Is there a gap in a qutrit chain with the moves 11 ↔ 20 and 12 ↔ 21?

Each site of an infinite chain has the states |0⟩, |1⟩, |2⟩, and H = Σhᵢ, where hᵢ acts on 2 consecutive sites as P₁ + P₂, with orthogonal projectors on
P₁: |11⟩ + |20⟩
P₂: |12⟩ − 3|21⟩
Bound Δ, the infimum of the positive spectrum over all finite defects and domain walls between zero-energy states.

All bounds are rounded outwards (lower ones down, upper ones up). The percentage width comes from the printed bounds.

The moves conserve the count N(1) + 2N(2). Up to period 3, the repeating patterns on which no term acts are 0, 2, 01 and 001.

Upper bounds. H maps a finite defect in such patterns only to other shapes and positions of it, and any positive level among these is at least Δ (z is the Bloch phase per step, tried at ±1). A search of hundreds of defects for low levels gave these examples:
- …000 2 000… and …000 11 000… form a closed class, which stays in place. On it 2H = [[1,1], [1,1]]. Here there is 1 zero mode, and the next level is 1.
- …222 1 222… only hops, in steps of 1. On it 10H = 10 − 3z − 3z⁻¹. At z = 1 this is 2/5.
- …000 122 000… belongs to a closed class of 21 shapes, which stays in place. Here there is 1 zero mode, and the next level is at most 0.2036.
- …0101 22 0101… reaches 127 shapes. Keeping 3, 10, 40, 127 of them, always adding the narrowest neighbour (widths up to 3, 4, 6, 7), and minimizing ⟨H²⟩/⟨H⟩, which ignores zero modes, gives Δ ≤ 0.815, 0.357, 0.193, 0.182.

On 3 sites, h₁+h₂ splits the strings on which it acts into connected classes:
011 020 (and 2 more with this spectrum): [[1,1], [1,1]]/2, eigenvalues 0, 1
111 120 201 210: [[10,5,5,0], [5,6,0,−3], [5,0,5,0], [0,−3,0,9]]/10, characteristic polynomial x(x − 1)(10x² − 20x + 7), eigenvalues 0, (10 − √30)/10, 1, (10 + √30)/10
112 121 202 211 220: [[6,−3,5,0,0], [−3,10,0,−3,0], [5,0,5,0,0], [0,−3,0,14,5], [0,0,0,5,5]]/10, characteristic polynomial x(400x⁴ − 1600x³ + 2164x² − 1128x + 173), eigenvalues 0, 0.259, 0.798, 1.20, 1.74
122 212 221: [[1,−3,0], [−3,10,−3], [0,−3,9]]/10, eigenvalues 0, 7/10, 13/10

A short certificate, checked exactly, is M = 0.51{h₁,h₂} + 0.49{h₂,h₃} + {h₁,h₃} + ΣᵢΣ_P aᵢ(P) Pᵢ ≥ 0, where h = ΣP:
projector | a₁, a₂, a₃ | 1 − Σa
P₁ | 0.154, 0.474, 0.33 | 0.042
P₂ | 0.31, 0.487, 0.161 | 0.042
The anticommutators have total weight 1 at each distance up to 2, as in H², and farther terms commute and have products ≥ 0. So the translates of M add up to at most H² − 0.042H, and Δ ≥ 0.042.

Lower bounds. Let εₘ be the least nonzero level of m consecutive terms with open ends. Terms more than 1 apart commute, so their products are ≥ 0, and ‖h‖ ≤ 1. Squaring the block and adding its translates, as Knabe did, then gives Δ ≥ (mεₘ − 1)/(m − 1). Gosset and Mozgunov's weights j(m + 1 − j) on the terms give (28/27)(ε₆ − 3/28) at m = 6. More flexibly, a semidefinite program makes Σᵢⱼhᵢhⱼ/(m − |i − j|) − γΣhᵢ/m + Y⊗1 − 1⊗Y ≥ 0 on the block, where Y acts on the excited states of m − 1 terms, within each class of strings that they connect. Over all translates Y cancels and only distant products are missing, so H² ≥ γH and Δ ≥ γ.
m | largest matrix | εₘ ≥ | in the class of | Knabe | Gosset–Mozgunov | unknowns in Y | γ | seconds
2 | 5 | 0.2590 | 112 | none | none | 2 | fails (≈ −0.24) | 0.02
3 | 12 | 0.2057 | 1112 | none | none | 22 | 0.113 | 0.09
4 | 30 | 0.1933 | 11112 | none | none | 177 | 0.157 | 0.3
5 | 76 | 0.1827 | 111112 | none | 0.0435 | 1316 | 0.158 | 2
6 | 196 | 0.1773 | 1111112 | 0.0127 | 0.0727 | – | not run | 0.2

What mattered at m = 5. Each version of that inequality is limited by a worst block state (uncertified), whose products at distance 0, 1, … add up to about the best γ, in units of its energy. With Y = 0 it has 8, 23, 26, 29, 14% of its energy on successive terms, whereas Y forces equal shares.
version | % of its energy in the leading parts of h | products by distance | γ
Y = 0 | P₂: 67, P₁: 33 | 1.0000, −1.0742, 0.0762, 0.0005, ≈0 | 0.00257
no products beyond distance 1 | P₂: 59, P₁: 41 | 1.000, −1.002 | none
full | P₂: 68, P₁: 32 | 1.000, −0.920, 0.077, 0.001, 0.0002 | 0.158

So 0.158 ≤ Δ ≤ 0.182, a width of 13% of the upper bound.